24 free fermions in a polyomino of 15 squares

· · · A · ·
· · B C D ·
E F G H I ·
J K L M N O

A to O are unit squares. Spinless fermions fill the lowest 24 levels λₙ of the continuum −∇² in their union, which has hard walls. Bound each level and the total energy. Which particle numbers close a shell?

Bounds, including those on the gaps between levels, are rounded outwards (lower ones down, upper ones up). Gaps and percentages come from the printed bounds.

With area 15, the Li–Yau bound on the sum is 2π×24²/15 ≥ 241.2. Cutting the region into rectangles, and freeing each side that isn't entirely wall, lowers every level. A rectangle's levels are π² times the sum of (half-waves/length)² along x and y:

piece | size | hard on | levels/π²
A | 1×1 | left, right, top | 1 + (1/2)² = 5/4; too high: 1 + (3/2)² = 13/4
BCDGHILMN | 3×3 | bottom | 0 + (1/6)² = 1/36; (1/3)² + (1/6)² = 5/36; 0 + (1/2)² = 1/4; (1/3)² + (1/2)² = 13/36; (2/3)² + (1/6)² = 17/36; 0 + (5/6)² = 25/36; (2/3)² + (1/2)² = 25/36; (1/3)² + (5/6)² = 29/36; 1 + (1/6)² = 37/36; (2/3)² + (5/6)² = 41/36; 1 + (1/2)² = 5/4; 0 + (7/6)² = 49/36; (1/3)² + (7/6)² = 53/36; 1 + (5/6)² = 61/36; (2/3)² + (7/6)² = 65/36; (4/3)² + (1/6)² = 65/36; (4/3)² + (1/2)² = 73/36; too high: 0 + (3/2)² = 9/4
EFJK | 2×2 | left, bottom, top | (1/4)² + (1/2)² = 5/16; (3/4)² + (1/2)² = 13/16; (1/4)² + 1 = 17/16; (3/4)² + 1 = 25/16; (5/4)² + (1/2)² = 29/16; too high: (1/4)² + (3/2)² = 37/16
O | 1×1 | right, bottom, top | (1/2)² + 1 = 5/4; too high: (3/2)² + 1 = 13/4

Hard partitions raise every level:

piece | size | levels/π²
A, O | 1×1 | 1 + 1 = 2; too high: 1 + 2² = 5
BCDGHILMN | 3×3 | (1/3)² + (1/3)² = 2/9; (1/3)² + (2/3)² = 5/9; (2/3)² + (1/3)² = 5/9; (2/3)² + (2/3)² = 8/9; (1/3)² + 1 = 10/9; 1 + (1/3)² = 10/9; (2/3)² + 1 = 13/9; 1 + (2/3)² = 13/9; (1/3)² + (4/3)² = 17/9; (4/3)² + (1/3)² = 17/9; 1 + 1 = 2; (2/3)² + (4/3)² = 20/9; (4/3)² + (2/3)² = 20/9; 1 + (4/3)² = 25/9; (4/3)² + 1 = 25/9; (1/3)² + (5/3)² = 26/9; (5/3)² + (1/3)² = 26/9; too high: (2/3)² + (5/3)² = 29/9
EFJK | 2×2 | (1/2)² + (1/2)² = 1/2; (1/2)² + 1 = 5/4; 1 + (1/2)² = 5/4; 1 + 1 = 2; (1/2)² + (3/2)² = 5/2; (3/2)² + (1/2)² = 5/2; too high: 1 + (3/2)² = 13/4

Crouzeix–Raviart levels μₙ on triangles of diameter at most h give 1/λₙ ≤ 1/μₙ + (0.1893h)² (Liu). This proves λ₂₇ ≥ 28.3, which lets the Lehmann–Goerisch method turn 26 piecewise polynomial Ritz functions into lower bounds. Level by level, there are four lower bounds and two upper ones:

n | ≥ cut | ≥ enclosing 6×4 box | ≥ Liu | ≥ Lehmann | ≤ Ritz | ≤ partitioned
1 | 0.27 | 0.89 | 1.83 | 1.83750 | 1.83751 | 2.20
2 | 1.37 | 1.71 | 3.40 | 3.40978 | 3.40979 | 4.94
3 | 2.46 | 2.74 | 4.95 | 4.98048 | 4.98049 | 5.49
4 | 3.08 | 3.08 | 5.14 | 5.16295 | 5.16297 | 5.49
5 | 3.56 | 3.56 | 7.59 | 7.62365 | 7.62366 | 8.78
6 | 4.66 | 4.93 | 8.32 | 8.37289 | 8.37292 | 10.97
7 | 6.85 | 5.00 | 9.21 | 9.28954 | 9.28957 | 10.97
8 | 6.85 | 5.82 | 10.89 | 10.95778 | 10.95780 | 12.34
9 | 7.95 | 6.64 | 11.20 | 11.26948 | 11.26949 | 12.34
10 | 8.01 | 6.85 | 12.37 | 12.45718 | 12.45721 | 14.26
11 | 10.14 | 7.47 | 13.25 | 13.33121 | 13.33123 | 14.26
12 | 10.48 | 8.01 | 13.50 | 13.59720 | 13.59723 | 18.65
13 | 11.24 | 9.32 | 15.05 | 15.15314 | 15.15317 | 18.65
14 | 12.33 | 9.93 | 16.23 | 16.34388 | 16.34391 | 19.74
15 | 12.33 | 10.14 | 16.88 | 17.00376 | 17.00378 | 19.74
16 | 12.33 | 10.48 | 18.57 | 18.73639 | 18.73642 | 19.74
17 | 13.43 | 10.96 | 19.60 | 19.73920 | 19.73921 | 19.74
18 | 14.53 | 12.33 | 19.66 | 19.86152 | 19.86159 | 21.94
19 | 15.42 | 12.33 | 20.91 | 21.12735 | 21.12744 | 21.94
20 | 16.72 | 12.40 | 21.46 | 21.66437 | 21.66447 | 24.68
21 | 17.82 | 14.05 | 23.25 | 23.50680 | 23.50699 | 24.68
22 | 17.82 | 14.25 | 24.05 | 24.28042 | 24.28083 | 27.42
23 | 17.88 | 15.42 | 24.78 | 25.05107 | 25.05148 | 27.42
24 | 20.01 | 15.69 | 26.23 | 26.55602 | 26.55707 | 28.52

Below, bracketing sums the cut and partitioned columns, and the finer Liu row and the last row sum theirs. The other rows are separate runs. Rows with a polynomial degree use Lehmann–Goerisch and Ritz, on meshes that are plain or graded towards the re-entrant corners. Liu's totals are compared with the last upper bound.

method | size | total ≥ | total ≤ | gap/upper | time
bracketing | 4 and 4 pieces | 247 | 395 | 37% | –
Liu, h = 0.35 | 680 edges | 312.7 | – | 11% | 0.1 s
Liu, h = 0.088 | 11360 edges | 348.3 | – | 0.86% | 2.7 s
degree 2 | 201 functions | no bound, as Ritz value 26 is 29.19 | 363.9 | – | 20 ms
degree 3 | 481 functions | 345.9 | 352.1 | 1.8% | 70 ms
degree 3, graded | 889 functions | 348.4 | 351.7 | 0.94% | 0.1 s
degree 5, graded | 3721 functions | 351.3135 | 351.3163 | 0.00080% | 0.5 s

With λ₂₅ ≥ 27.18890, the lower bounds' mean spacing is 1.06. The widest proved gaps follow four particles (at least 2.46, or 2.3 spacings), 20 particles (at least 1.84, or 1.7 spacings) and 15 particles (at least 1.73, or 1.6 spacings). Even the narrowest, after 17 particles, is at least 0.12, so all 24 levels are simple.